Temple and Lehmann bounds for a power plus a logarithm in the s wave

In the continuum in three dimensions, H = −∇² + V(r) (ħ = 1, mass ½), with V(r) = √r + ln r. Bound the lowest level E with ℓ = 0, using N-term polynomials in r times r e^(−0.9r) or in r² times r e^(−0.25r²) as reduced radial functions. Errors are relative to the kinetic energy.

Bounds are rounded outwards (lower ones down, upper ones up), and Temple's parameter ρ is rounded down. Errors and the gap come from the printed numbers.

Temple's bound, E ≥ ⟨H⟩ − σ²/(ρ − ⟨H⟩) with σ² = ⟨H²⟩ − ⟨H⟩², follows from (H − E)(H − ρ) ≥ 0. It needs a ρ above ⟨H⟩ and no higher than the rest of this sector's spectrum. Interval arithmetic shows V ≥ 4.061 − 0.01931659/sinh²(0.37r) − 3.61081964 sech²(0.37r). That Pöschl–Teller potential, a constant plus α²s(s − 1)/sinh²(αr) − α²b(b + 1) sech²(αr) with α = 0.37, s = 0.83 and b = 4.66, adds −α²(b − s − 2n)² to that constant for n nodes. It therefore has its second level at 4.061 − (0.37·1.83)² ≈ 3.603, so take ρ = 3.6. For reference, node counting gives 2.31726067 < E < 2.31726068, with a kinetic energy near 0.802. The tables give the N-term Ritz upper bound, that state's variance and Temple bound, and Lehmann's lower bound. Brackets give errors from the middle of the node count's interval.

For u = r e^(−0.9r), Hu/u = 1.8/r − 0.81 + √r + ln r. ⟨1/r⟩ = 0.9, ⟨√r⟩ = 5√5 √π/16 ≈ 1.23854 and ⟨ln r⟩ ≈ 0.334998, so ⟨H⟩ ≈ 2.38354. The square is 3.24/r² − 2.916/r + 3.6/√r + 0.6561 − 1.62√r + r + ln²(r) + 3.6 ln(r)/r − 1.62 ln r + 2√r ln r, so ⟨H²⟩ ≈ 5.24880 − 2.62440 + 3.21030 + 0.65610 − 2.00643 + 1.66667 + 0.50716 − 0.53461 − 0.54270 + 1.27661 ≈ 6.8575 and σ² ≈ 1.1762. Temple subtracts 1.1762/1.2165 ≈ 0.9669.
With u normalized and ru added, the matrices of 1, H and H² are S ≈ [[1, 1.66667], [1.66667, 3.7037]], H ≈ [[2.38354, 3.97216], [3.97216, 10.4219]] and G ≈ [[6.85749, 8.26186], [8.26186, 32.7851]]. From the unrounded entries, Ritz's equation is λ² − 6.49004λ + 9.78801 ≈ 0. Lehmann's bound, the best Temple bound in the span, is the root below ρ of det(G − ρH − λ(H − ρS)), here λ² − 24.0355λ + 49.6033 ≈ 0.
N | Ritz | its σ² | its Temple bound | Lehmann
1 | 2.384 (8.3%) | 1.176 | 1.416 (112%) | 1.416 (112%)
2 | 2.384 (8.3%) | 1.175 | 1.417 (112%) | 2.280 (4.6%)
3 | 2.3332 (2.0%) | 0.1954 | 2.178 (17%) | 2.3078 (1.2%)
4 | 2.3183 (0.13%) | 0.00404 | 2.3151 (0.27%) | 2.3159 (0.17%)
6 | 2.31740 (0.017%) | 0.00379 | 2.3144 (0.36%) | 2.31676 (0.062%)
8 | 2.3172639 (0.00040%) | 0.000320 | 2.31701 (0.031%) | 2.31714 (0.015%)
At N = 8 (0.1 s), the Ritz state's innermost 1% of probability carries 93% of σ², and its outermost 1% carries 3%. The node count's ρ = 3.72 would take Lehmann's bound to 2.317171 (0.011%).

For u = r e^(−0.25r²), Hu/u = 1.5 + √r − 0.25r² + ln r. ⟨√r⟩ ≈ 1.233268, ⟨r²⟩ = 3 and ⟨ln r⟩ ≈ 0.3648186, so ⟨H⟩ ≈ 2.348087. The square is 2.25 + 3√r + r − 0.75r² − 0.5r^(5/2) + 0.0625r⁴ + ln²(r) + 3 ln r + 2√r ln r − 0.5r² ln r, so ⟨H²⟩ ≈ 2.250000 + 3.699805 + 1.595769 − 2.250000 − 2.158220 + 0.937500 + 0.366793 + 1.094456 + 1.160037 − 1.047228 ≈ 5.64891 and σ² ≈ 0.13540. Temple subtracts 0.13540/1.2519 ≈ 0.1082.
Adding r²u gives S ≈ [[1, 3], [3, 15]], H ≈ [[2.34809, 7.1609], [7.1609, 45.4627]] and G ≈ [[5.64891, 17.6619], [17.6619, 150.108]]. From the unrounded entries, Ritz's equation is λ² − 6.28644λ + 9.24532 ≈ 0. Lehmann's is λ² − 7.10986λ + 10.9088 ≈ 0.
N | Ritz | its σ² | its Temple bound | Lehmann
1 | 2.3481 (3.8%) | 0.1354 | 2.239 (9.8%) | 2.239 (9.8%)
2 | 2.3467 (3.7%) | 0.134 | 2.239 (9.8%) | 2.240 (9.6%)
3 | 2.3241 (0.85%) | 0.0623 | 2.275 (5.3%) | 2.284 (4.1%)
4 | 2.3221 (0.60%) | 0.0507 | 2.282 (4.4%) | 2.286 (3.9%)
6 | 2.3189 (0.20%) | 0.0276 | 2.297 (2.5%) | 2.299 (2.3%)
8 | 2.31803 (0.096%) | 0.0177 | 2.304 (1.7%) | 2.305 (1.5%)
At N = 8 (0.6 s), the Ritz state's innermost 1% of probability carries 52% of σ², and its outermost 1% carries 5%.

With ρ = 3.6, the tables give at best 2.31714 ≤ E ≤ 2.3172639, a gap of 0.015%.